The mixture A₂B in a two-dimensional trap, with Coulomb forces

Two bosons A of mass 3 and one particle B of mass 1 move in ℝ², each with p²/2m + ½mx² (ħ = ω = 1). A pair at distance r has V = 0.5/r for AA and V = 0.5/r for AB. E is the ground-state energy.

Bounds, including those on the pairs' levels, are rounded outwards (lower ones down, upper ones up). The gap and its percentage come from the printed numbers.

The total mass is 6 + 1 = 7. Post's identity makes H − 1 a sum of pair terms ½wp² + ½kr² + V, with k = mm′/7 and w = (m + m′)²/(7mm′). Bazley's projection certifies their levels.
pair | number | k | w | √(wk) | first order | level ≥
AA | 1 | 9/7 | 4/7 | 0.8571 | 0.8571 + 1.0854 | 1.7202
AB | 2 | 3/7 | 16/21 | 0.5714 | 0.5714 + 0.7675 | 1.1751
So E ≥ 1 + 1.7202 + 2 × 1.1751 = 5.0704.

The internal kinetic energy of A₂ can be reshared, since any normalized mix of pᵢ − P/N, pⱼ − P′/N′ and two species' relative momentum is conjugate to r, with P and P′ their total momenta. A share s from N bosons of total mass M gives like pairs w = 4s/M, and n unlike pairs √w = Σ√(s(N − 1)²/Mn) + √((M + M′)²/7MM′n). A gives 0.86 (was 6/7) to AA and 0.14 (was 1/7) to AB (0.33 s to optimize).
pair | w, rounded down | √(wk) | first order | level ≥
AA | 0.86 × 2/3 ≥ 0.57333 | 0.8586 | 0.8586 + 1.0845 | 1.7213
AB | [√(0.14 × 1/12) + √(7/12)]² ≥ 0.75999 | 0.5707 | 0.5707 + 0.7680 | 1.1745
Now E ≥ 1 + 1.7213 + 2 × 1.1745 = 5.0703.

From above take exp(−½Σar²), with a = 0.8 for AA and 0.26 for AB. A pair has ⟨r²⟩ = R and ⟨1/r⟩ = √(π/R), where R is its resistance in a network of conductances a. Modes within A have stiffness 2 × 0.8 + 1 × 0.26 = 1.86. Energies are rounded up.
pair | R | (1/2)a(1/m + 1/m′) | (1/2)kR | ⟨V⟩ | all such pairs
AA | 2/1.86 ≈ 1.0753 | 0.2667 | 0.6913 | 0.8547 | 1.8127
AB | (1/2)/1.86 + 1/0.5200 ≈ 2.1919 | 0.1734 | 0.4697 | 0.5986 | 2.4834
With the centre of mass, E ≤ 5.2961.

So 5.0704 ≤ E ≤ 5.2961. The gap 0.2257 is 11% of the trial state's Σ|⟨V⟩| = 2.05, and resharing left a wider one, 0.2258, with its rounded shares and levels. Gaussians of the unrounded widths overshoot the reshared levels by totals of 0.0913 for AA and 0.1343 for AB, leaving 0.0002 for the trial state's extra kinetic energy and rounding.

Scaling every V gives:
V for AB | A's share to AB | Post | reshared | upper
0.1/r | 0.14 | 3.494 | 3.494 | 3.509
2/r | 0.14 | 8.875 | 8.875 | 10.372